Borromean windows of AAABC and its parts, in two-Yukawa wells

Particles move in the three-dimensional continuum at zero total momentum, with H = Σkᵢpᵢ² + gΣxᵢⱼ v(rᵢⱼ), p = −i∇ and v(r) = exp(−2r)/r − exp(−r)/r. Here k = ħ²/2m is 1 for A, 1/2 for B and 1/5 for C, and x is 0.67 for AA, 1 for AB, 0.56 for AC and 0.37 for BC. Like particles are bosons. For AAA, AAB, AAC, ABC, AAAB, AAAC, AABC and AAABC, numbered as written, bound the critical g above which H has negative spectrum. Which can be bound while none of their parts is?

Bounds are rounded outwards (lower ones down, upper ones up), which can only narrow a proved window. The table's ratios come from the printed bounds, and are also rounded outwards.

Counting nodes at zero energy shows that p² + gv first binds at g₀ ∈ [2.9232, 2.9233]. So a pair binds at g₀(kᵢ + kⱼ)/x, which is in [8.725, 8.727] for AA, [4.384, 4.385] for AB, [6.264, 6.265] for AC and [5.530, 5.531] for BC.
If the kinetic energy T is at least Σaᵢⱼpᵢⱼ², with each pᵢⱼ conjugate to rᵢⱼ, then H ≥ 0 for g ≤ g₀ min(a/x). The naive shares (kᵢ + kⱼ)/(number of bodies − 1) drop each pair's overall motion, and Hall and Post's (kᵢ + kⱼ)(mᵢ + mⱼ)/Σm do not. Better still, take a simplex with squared edges Dᵢⱼ, put (Dⱼₗ − Dᵢₗ)/2Dᵢⱼ of each spectator's pₗ into pᵢⱼ, match T whenever pᵢ = −pⱼ and the rest vanish, and tune D until a is nearly proportional to x. Shares and their equations are exact rationals, used unrounded, and decimals of a/x are rounded down. In the other direction, a trial state has negative energy above g = ⟨T⟩/⟨−Σxv⟩.

AAA. For AA, the naive a/x = 1.492 gives 4.361, and Hall and Post's 1.990 gives 5.817. A Gaussian with ⟨r²⟩ ≈ 8.26 has ⟨T⟩ ≤ 1.091 and ⟨Σxv⟩ ≤ −0.1229, so its energy is negative from g = 8.878.

AAB. For AA and AB, the naive a/x = (1.492, 3/4) gives 2.192, and Hall and Post's (1.492, 9/8) gives 3.288. Edges D₁₂ = 41 and D₁₃ = 29 give p₁₂ = (p₁ − p₂)/2 and p₁₃ = (p₁ − p₃)/2 − (6/29)p₂. Matching needs
a₁₂ + 0.9994 a₁₃ ≈ 2
(1/4) a₁₂ + 1.0859 a₁₃ ≈ 1.5
so T ≈ 0.8046 p₁₂² + 1.196 (p₁₃² + p₂₃²). Now a/x ≥ (1.200, 1.196), and nothing binds up to 3.496. A Gaussian with ⟨r²⟩ ≈ (10.8, 7.75) has ⟨T⟩ ≤ 0.8616 and ⟨Σxv⟩ ≤ −0.1612, so its energy is negative from g = 5.345.

AAC. For AA and AC, the naive a/x = (1.492, 15/14) gives 3.132, and Hall and Post's (0.8528, 90/49) gives only 2.492. Edges D₁₂ = 25 and D₁₃ = 17 give p₁₂ = (p₁ − p₂)/2 and p₁₃ = (p₁ − p₃)/2 − (4/17)p₂. Matching needs
a₁₂ + 1.0813 a₁₃ ≈ 2
(1/4) a₁₂ + 1.0701 a₁₃ ≈ 1.2
so T ≈ 1.054 p₁₂² + 0.8753 (p₁₃² + p₂₃²). Now a/x ≥ (1.572, 1.563), and nothing binds up to 4.568. A Gaussian with ⟨r²⟩ ≈ (10.7, 7.43) has ⟨T⟩ ≤ 0.7511 and ⟨Σxv⟩ ≤ −0.1073, so its energy is negative from g = 7.000.

ABC. For AB, AC and BC, the naive a/x = (3/4, 15/14, 35/37) gives 2.192, and Hall and Post's (9/16, 45/28, 1.655) gives only 1.644. Edges D₁₂ = 56, D₁₃ = 57 and D₂₃ = 44 give p₁₂ = (p₁ − p₂)/2 − (13/112)p₃, p₁₃ = (p₁ − p₃)/2 − (2/19)p₂ and p₂₃ = (p₂ − p₃)/2 + (1/88)p₁. Matching needs
a₁₂ + 0.3663 a₁₃ + 0.2388 a₂₃ ≈ 1.5
0.3795 a₁₂ + a₁₃ + 0.2615 a₂₃ ≈ 1.2
0.1474 a₁₂ + 0.1558 a₁₃ + a₂₃ ≈ 0.7
so T ≈ 1.161 p₁₂² + 0.6476 p₁₃² + 0.4280 p₂₃². Now a/x ≥ (1.160, 1.156, 1.156), and nothing binds up to 3.379. A Gaussian with ⟨r²⟩ ≈ (8.62, 8.82, 6.97) has ⟨T⟩ ≤ 0.6067 and ⟨Σxv⟩ ≤ −0.1174, so its energy is negative from g = 5.168.

AAAB. For AA and AB, the naive a/x = (0.9950, 1/2) gives 1.461, and Hall and Post's (1.194, 9/10) gives 2.630. Edges D₁₂ = 34 and D₁₄ = 24 give p₁₂ = (p₁ − p₂)/2 and p₁₄ = (p₁ − p₄)/2 − (5/24)(p₂ + p₃). Matching needs
(3/2) a₁₂ + (289/288) a₁₄ = 2
(1/2) a₁₂ + (337/288) a₁₄ = 3/2
so T = (481/722) (p₁₂² + p₁₃² + p₂₃²) + (360/361) (p₁₄² + p₂₄² + p₃₄²). Now a/x ≥ (0.9943, 0.9972), and nothing binds up to 2.906. A Gaussian with ⟨r²⟩ ≈ (10.4, 7.42) has ⟨T⟩ ≤ 1.341 and ⟨Σxv⟩ ≤ −0.3012, so its energy is negative from g = 4.453.

AAAC. For AA and AC, the naive a/x = (0.9950, 5/7) gives 2.088, and Hall and Post's (0.7462, 45/28) gives 2.181. Edges D₁₂ = 34 and D₁₄ = 23 give p₁₂ = (p₁ − p₂)/2 and p₁₄ = (p₁ − p₄)/2 − (11/46)(p₂ + p₃). Matching needs
(3/2) a₁₂ + 1.0926 a₁₄ ≈ 2
(1/2) a₁₂ + 1.1361 a₁₄ ≈ 1.2
so T ≈ 0.8300 (p₁₂² + p₁₃² + p₂₃²) + 0.6909 (p₁₄² + p₂₄² + p₃₄²). Now a/x ≥ (1.238, 1.233), and nothing binds up to 3.604. A Gaussian with ⟨r²⟩ ≈ (10.1, 6.99) has ⟨T⟩ ≤ 1.220 and ⟨Σxv⟩ ≤ −0.2205, so its energy is negative from g = 5.533.

AABC. For AA, AB, AC and BC, the naive a/x = (0.9950, 1/2, 5/7, 0.6306) gives 1.461, and Hall and Post's (0.6633, 1/2, 10/7, 1.471) gives 1.461. Edges D₁₂ = 131, D₁₃ = 96, D₁₄ = 94 and D₃₄ = 66 give p₁₂ = (p₁ − p₂)/2, p₁₃ = (p₁ − p₃)/2 − (35/192)p₂ − (7/48)p₄, p₁₄ = (p₁ − p₄)/2 − (37/188)p₂ − (15/94)p₃ and p₃₄ = (p₃ − p₄)/2 − (1/66)(p₁ + p₂). Matching needs
a₁₂ + 0.9310 a₁₃ + 0.9711 a₁₄ ≈ 2
(1/4) a₁₂ + 1.1009 a₁₃ + 0.4364 a₁₄ + 0.2654 a₃₄ ≈ 1.5
(1/4) a₁₂ + 0.4184 a₁₃ + 1.0919 a₁₄ + 0.2351 a₃₄ ≈ 1.2
0.2509 a₁₃ + 0.2318 a₁₄ + a₃₄ ≈ 0.7
so T ≈ 0.6245 p₁₂² + 0.9291 (p₁₃² + p₂₃²) + 0.5257 (p₁₄² + p₂₄²) + 0.3451 p₃₄². Now a/x ≥ (0.9320, 0.9291, 0.9386, 0.9326), and nothing binds up to 2.715. A Gaussian with ⟨r²⟩ ≈ (11.2, 8.33, 8.25, 5.99) has ⟨T⟩ ≤ 1.044 and ⟨Σxv⟩ ≤ −0.2505, so its energy is negative from g = 4.168.

AAABC. For AA, AB, AC and BC, the naive a/x = (0.7462, 3/8, 15/28, 0.4729) gives 1.096, and Hall and Post's (0.5970, 9/20, 9/7, 49/37) gives 1.315. Edges D₁₂ = 124, D₁₄ = 90, D₁₅ = 87 and D₄₅ = 58 give p₁₂ = (p₁ − p₂)/2, p₁₄ = (p₁ − p₄)/2 − (17/90)(p₂ + p₃) − (29/180)p₅, p₁₅ = (p₁ − p₅)/2 − (37/174)(p₂ + p₃) − (16/87)p₄ and p₄₅ = (p₄ − p₅)/2 − (3/116)(p₁ + p₂ + p₃). Matching needs
(3/2) a₁₂ + 0.9491 a₁₄ + 1.0157 a₁₅ ≈ 2
(1/2) a₁₂ + 1.1936 a₁₄ + 0.4694 a₁₅ + 0.2765 a₄₅ ≈ 1.5
(1/2) a₁₂ + 0.4386 a₁₄ + 1.1651 a₁₅ + 0.2248 a₄₅ ≈ 1.2
0.3445 a₁₄ + 0.2997 a₁₅ + a₄₅ ≈ 0.7
so T ≈ 0.5293 (p₁₂² + p₁₃² + p₂₃²) + 0.7907 (p₁₄² + p₂₄² + p₃₄²) + 0.4486 (p₁₅² + p₂₅² + p₃₅²) + 0.2931 p₄₅². Now a/x ≥ (0.7899, 0.7906, 0.8010, 0.7922), and nothing binds up to 2.309. A Gaussian with ⟨r²⟩ ≈ (10.9, 8.03, 7.84, 5.44) has ⟨T⟩ ≤ 1.501 and ⟨Σxv⟩ ≤ −0.4229, so its energy is negative from g = 3.550.

Sums of correlated Gaussians (their number and time in brackets) give upper bounds. The last column is the critical g relative to the g at which one of the cluster's pairs first binds, so it is at most 1.
cluster | critical g ≥ | ≤, small basis | ≤, large basis | ratio
AAA | 5.817 | 7.003 (8, 0.4 s) | 6.987 (32, 5.6 s) | [0.666, 0.801]
AAB | 3.496 | 4.138 (8, 0.2 s) | 4.098 (32, 1.9 s) | [0.797, 0.935]
AAC | 4.568 | 5.515 (8, 0.2 s) | 5.474 (32, 2.1 s) | [0.729, 0.874]
ABC | 3.379 | 4.112 (8, 0.1 s) | 4.045 (32, 1.1 s) | [0.770, 0.923]
AAAB | 2.906 | 3.702 (6, 0.5 s) | 3.662 (28, 9.8 s) | [0.662, 0.836]
AAAC | 3.604 | 4.663 (6, 0.5 s) | 4.619 (28, 8.5 s) | [0.575, 0.738]
AABC | 2.715 | 3.502 (10, 0.4 s) | 3.464 (48, 9.1 s) | [0.619, 0.791]
AAABC | 2.309 | 3.091 (6, 0.7 s) | 3.048 (28, 17 s) | [0.526, 0.696]
AAA is bound with no bound part for 6.987 < g ≤ 8.725. AAB is bound with no bound part for 4.098 < g ≤ 4.384. AAC is bound with no bound part for 5.474 < g ≤ 6.264. ABC is bound with no bound part for 4.045 < g ≤ 4.384. AAAB has negative spectrum before any pair does, but AAB is only excluded up to 3.496, so which of them binds first is undecided. AAAC has negative spectrum before any pair does, but AAC is only excluded up to 4.568, so which of them binds first is undecided. AABC has negative spectrum before any pair does, but ABC is only excluded up to 3.379, so which of them binds first is undecided. AAABC has negative spectrum before any pair does, but AABC is only excluded up to 2.715, so which of them binds first is undecided.